Ground-state bootstrap of a chain of quartic oscillators

On the whole of ℝ⁴, with ħ = 1, H = ½(p_x² + p_y² + p_z² + p_w²) + V and
  V = 0.25(x⁴ + y⁴ + z⁴ + w⁴) + 0.5(xy + yz + zw).
Bound the ground energy E₀ on both sides.

Bounds, including derived ones, are rounded outwards (lower ones down, upper ones up). Widths, growth factors and percentages come from the printed numbers, and keep two significant digits.

Expanded, V = 0.25x⁴ + 0.25y⁴ + 0.25z⁴ + 0.25w⁴ + 0.5xy + 0.5yz + 0.5zw. The ground state is invariant under (x, y, z, w) → (−x, −y, −z, −w) and (x, y, z, w) → (w, z, y, x). The partial derivatives of V are
  V_x = x³ + 0.5y
  V_y = y³ + 0.5x + 0.5z
  V_z = z³ + 0.5y + 0.5w
  V_w = w³ + 0.5z
Stationarity, ⟨[H, O]⟩ = 0, gives
  O = xp_x: ⟨p_x²⟩ = ⟨x⁴⟩ + 0.5⟨xy⟩
  O = yp_y: ⟨p_y²⟩ = ⟨y⁴⟩ + 0.5⟨xy⟩ + 0.5⟨yz⟩
  O = xp_y − yp_x: −⟨x³y⟩ + ⟨xy³⟩ + 0.5⟨x²⟩ + 0.5⟨xz⟩ − 0.5⟨y²⟩ = 0
  O = xp_z − zp_x: −⟨x³z⟩ + ⟨xz³⟩ + 0.5⟨xy⟩ + 0.5⟨xw⟩ − 0.5⟨yz⟩ = 0
  O = yp_w − wp_y: −⟨y³w⟩ + ⟨yw³⟩ − 0.5⟨xw⟩ + 0.5⟨yz⟩ − 0.5⟨zw⟩ = 0
  O = zp_w − wp_z: −⟨z³w⟩ + ⟨zw³⟩ − 0.5⟨yw⟩ + 0.5⟨z²⟩ − 0.5⟨w²⟩ = 0
So E₀ = ⟨ε⟩, with ε = 0.75x⁴ + 0.75y⁴ + 0.75z⁴ + 0.75w⁴ + xy + yz + zw.

Every state has ⟨O†O⟩ ≥ 0, and the ground state also has ⟨O†[H, O]⟩ ≥ 0, as O cannot lower its energy. For O = ∂_x + W, with a polynomial W, these are ⟨P⟩ ≥ 0 and ⟨N⟩ ≥ 0, where
  P = xV_x + W² − W_x, N = ½V_xx − 2WV_x + 0.5|∇W|², and likewise in the other variables.

From below:
  O = ∂_x + 0.8x + 0.3y − 0.1z: P₁ = x⁴ + 0.64x² + 0.98xy − 0.16xz + 0.09y² − 0.06yz + 0.01z² − 0.8
  O = ∂_y + 0.3x + 0.9y + 0.3z − 0.1w: P₂ = y⁴ + 0.09x² + 1.04xy + 0.18xz − 0.06xw + 0.81y² + 1.04yz − 0.18yw + 0.09z² − 0.06zw + 0.01w² − 0.9
  O = ∂_z − 0.1x + 0.3y + 0.9z + 0.3w: P₃ = z⁴ + 0.01x² − 0.06xy − 0.18xz − 0.06xw + 0.09y² + 1.04yz + 0.18yw + 0.81z² + 1.04zw + 0.09w² − 0.9
  O = ∂_w − 0.1y + 0.3z + 0.8w: P₄ = w⁴ + 0.01y² − 0.06yz − 0.16yw + 0.09z² + 0.98zw + 0.64w² − 0.8
  ε − 0.5P₁ − 0.5P₂ − 0.5P₃ − 0.5P₄ = 0.25x⁴ + 0.25y⁴ + 0.25z⁴ + 0.25w⁴ − 0.37x² + 0.02xy + 0.08xz + 0.06xw − 0.5y² + 0.02yz + 0.08yw − 0.5z² + 0.02zw − 0.37w² + 1.7
This is 0.73 plus a sum of squares, whose exact Gram matrix has size 11.
Hence E₀ ≥ 0.73.

From above:
  O = ∂_x + 1.7x + 0.1y: N₅ = −3.4x⁴ − 0.2x³y + 1.5x² − 1.7xy − 0.1y² + 1.45
  O = ∂_y + 0.1x + 1.8y + 0.1z: N₆ = −0.2xy³ − 3.6y⁴ − 0.2y³z − 0.1x² − 1.8xy − 0.2xz + 1.5y² − 1.8yz − 0.1z² + 1.63
  O = ∂_z + 0.1y + 1.8z + 0.1w: N₇ = −0.2yz³ − 3.6z⁴ − 0.2z³w − 0.1y² − 1.8yz − 0.2yw + 1.5z² − 1.8zw − 0.1w² + 1.63
  O = ∂_w + 0.1z + 1.7w: N₈ = −0.2zw³ − 3.4w⁴ − 0.1z² − 1.7zw + 1.5w² + 1.45
  −ε − 0.28N₅ − 0.27N₆ − 0.27N₇ − 0.28N₈ = 0.202x⁴ + 0.056x³y + 0.054xy³ + 0.222y⁴ + 0.054y³z + 0.054yz³ + 0.222z⁴ + 0.054z³w + 0.056zw³ + 0.202w⁴ − 0.393x² − 0.038xy + 0.054xz − 0.35y² − 0.028yz + 0.054yw − 0.35z² − 0.038zw − 0.393w² − 1.6922
This is −2.56 plus a sum of squares, whose exact Gram matrix has size 10.
Hence E₀ ≤ 2.56.

Give weight 1 to x, y, z and w and weight 2 to each momentum. Both conditions, for all O up to a total weight, and stationarity, for products of two such O, form a semidefinite program in the moments. Its least and greatest ⟨H⟩ bound E₀, and its duals are checked exactly. The width between the bounds is relative to the zero-point energy, E₀ − min V ≈ 2.20.

constraints | free moments | lower | upper | width | seconds
⟨V⟩ with position moments only | 25 | −0.6000 | none | — | 0.03
weight 2, without ⟨O†[H, O]⟩ ≥ 0 | 23 | 0.94 | none | — | 0.04
weight 2 (19 operators) | 23 | 0.94 | 2.41 | 0.67 | 0.06
weight 3 (55 operators) | 79 | 1.5965 | 1.697 | 0.046 | 0.8
weight 4 (140 operators) | 209 | 1.604563 | 1.6067 | 9.7×10⁻⁴ | 19

Trial states give E₀ ≤ 1.684 (Hartree product) and E₀ ≤ 1.604622 (15 oscillator states a variable). The bootstrap's upper bound passes the first at weight 4.

With constraints left out at weight 3, each bound's distance from the opposite end of the best interval, [1.604563, 1.604622], grows by the factor in brackets:

restriction | lower | upper
momenta appear in no product | 1.588 (×2.0) | 2.30 (×7.5)
no O above weight 2 mixes three variables | 1.5964 (×1.0) | 1.697 (×1.0)
⟨O†O⟩ only without momenta | 0.26 (×170) | 2.32 (×7.7)
⟨O†[H, O]⟩ ≥ 0 only to weight 2, stationarity kept | 0.94 (×82) | 2.41 (×8.7)
⟨O†O⟩ only to weight 2 | 0.94 (×82) | 2.41 (×8.7)

The same constraints bound other means. The further columns are uncertified.

mean of | certified at weight 3 | a loose optimum at weight 2, without ⟨O†[H, O]⟩ ≥ 0 | Hartree product state
x² | [0.454, 0.505] | 0.7802 | 0.46
y² | [0.472, 0.555] | 0.93 | 0.46
xy | [−0.153, −0.083] | −0.39 | 0 within 10⁻⁴
yw | [0.008, 0.085] | 0.26 | 0 within 10⁻⁴
x⁴ | [0.607, 0.668] | 0.6087 | 0.56
p_x² | [0.559, 0.595] | 0.41 | 0.56

The loose optimum has ⟨x⁴⟩/⟨x²⟩² = 1.00, as if |x| took a single value, while the true ratio is in [2.38, 3.25]. The variance of x is at least 0.454, so the dipole sum rule makes its polarizability at least 4 × 0.454² ≥ 0.824. A Gaussian with variances 0.44, 0.44, 0.44 and 0.44 gives E₀ ≤ 1.718, above the best upper bound by 5.2% of the zero-point energy.